Exact dimer ground states of a spin-(½, ½, ½, ½, 3/2) chain with two dimers and a lone spin per cell

Each cell n ∈ ℤ has spins aₙ, bₙ, cₙ, dₙ and fₙ of lengths ½, ½, ½, ½ and 3/2 (ħ = 1), in that order. With Tₙ = aₙ + bₙ and Uₙ = cₙ + dₙ,

H = D + λV, D = Σₙ [0.5 Tₙ² + 0.5 Uₙ²], V = Σₙ [bₙ·Uₙ + 2 fₙ·Uₙ + aₙ₊₁·Uₙ].

Singlets on these dimers have energy 0. Bracket the range −λ₋ ≤ λ ≤ λ₊ in which no state is lower.

Bounds are rounded outwards (lower ones down, upper ones up). Percentages come from the printed bounds.

If C is a spin, or a sum of spins, outside a dimer of total spin T, and has length at most ℓ, then −r T²/2 ≤ C·T ≤ ℓ T²/2, with r = 1 for ℓ = ½ and ℓ + 1 otherwise, the triplet being the worst case. H ≥ 0 as long as each dimer's term in D pays for its terms in λV.

For λ > 0, the terms of V, grouped by dimer, obey (bₙ + fₙ + aₙ₊₁)·Uₙ + fₙ·Uₙ ≥ −(7/2 + 5/2) Uₙ²/2, so λ₊ ≥ 1/6. H is also the sum of the translates of

0.5 T₂² + 0.49 U₁² + 0.01 U₂² + λ[b₂·U₂ + 2 f₁·U₁ + a₂·U₁],

which on c₁…d₂ first turns negative at |λ| = 0.1922 for total spin ½, 0.1918 for 3/2, 0.1922 for 5/2 and 1.4358 for 7/2 (and no sooner for any other), so λ₊ ≥ 0.191.

Any state with ⟨λV⟩ < 0 wins once |λ| > ⟨D⟩/|⟨V⟩|. Trial states that gained little or nothing are left out. As a product state that repeats every cell, couple a₁ with b₁ to a singlet, so that ⟨a₁·b₁⟩ = −3/4; couple f₁ with c₁ + d₁ (spin 1) to total spin ½, pointing up, so that, for example, ⟨c₁·f₁⟩ = −5/4, ⟨fᶻ₁⟩ = 5/6 and ⟨cᶻ₁⟩ = −1/6. Per cell this has ⟨D⟩ = 1 and ⟨V⟩ = −5, so λ₊ ≤ 1/5. The best state of a finite run, with singlets and unpolarized lone spins elsewhere, gives λ₊ ≤ 0.1972 on a₁…f₁ (total spin ½) and 0.1945 on a₁…b₂ (½). Matrix-product states of bond dimension χ give λ₊ ≤ 1.0246/5.2884 ≤ 0.1938 (χ = 8). Sharing each term among its copies in a cluster, equally or optimally, gives these lower bounds on λ₊:

best cluster tried of each length | equal shares | optimized | short of 0.1938 by | time
a₁…a₂ | 0.1845 | 0.1845 | 4.8% | 0.02 s
c₁…d₂ | 0.099 | 0.1917 | 1.1% | 0.03 s
c₁…f₂ | 0.1920 | 0.1920 | 0.93% | 0.07 s
a₁…d₂ | 0.098 | 0.1928 | 0.52% | 0.1 s
a₁…f₂ | 0.1867 | 0.1928 | 0.52% | 1 s
a₁…a₃ | 0.1845 | 0.1928 | 0.52% | 7 s

So 0.1928 ≤ λ₊ ≤ 0.1938. The lower bound comes from the row a₁…d₂, and the upper from the state with χ = 8, by separate certificates that are not printed.

For λ < 0, the terms of −V, grouped by dimer, obey −(bₙ + fₙ + aₙ₊₁)·Uₙ − fₙ·Uₙ ≥ −(5/2 + 3/2) Uₙ²/2, so λ₋ ≥ 1/4. H is also the sum of the translates of

0.25 T₁² + 0.25 T₂² + 0.5 U₁² + λ[b₁·U₁ + 2 f₁·U₁ + a₂·U₁],

which on a₁…b₂ first turns negative at |λ| = 0.5573 for total spin 3/2, 0.2978 for 5/2, 0.4000 for 7/2 and 0.5000 for 9/2 (and no sooner for any other), so λ₋ ≥ 0.297.

As a product state that repeats every cell, couple a₁ with b₁ to a singlet, so that ⟨a₁·b₁⟩ = −3/4; point c₁, d₁, f₁ up. Per cell this has ⟨D⟩ = 1 and ⟨V⟩ = 3, so λ₋ ≤ 1/3. Finite runs give λ₋ ≤ 0.3212 on a₁…f₁ (total spin 5/2), 0.3105 on a₁…b₂ (5/2) and 0.3090 on a₁…f₂ (0). Matrix-product states give λ₋ ≤ 1.0948/3.6313 ≤ 0.3015 (χ = 4) and 1.0726/3.5710 ≤ 0.3004 (χ = 8). Clusters give these lower bounds on λ₋:

best cluster tried of each length | equal shares | optimized | short of 0.3004 by | time
a₁…a₂ | 0.277 | 0.277 | 7.8% | 0.03 s
a₁…b₂ | 0.2978 | 0.2978 | 0.87% | 0.03 s
a₁…c₂ | 0.2978 | 0.2978 | 0.87% | 0.05 s
a₁…d₂ | 0.159 | 0.2980 | 0.80% | 0.1 s
a₁…f₂ | 0.288 | 0.2980 | 0.80% | 1 s
a₁…a₃ | 0.277 | 0.2981 | 0.77% | 8 s

So 0.2981 ≤ λ₋ ≤ 0.3004. The lower bound comes from the row a₁…a₃, and the upper from the state with χ = 8, by separate certificates that are not printed.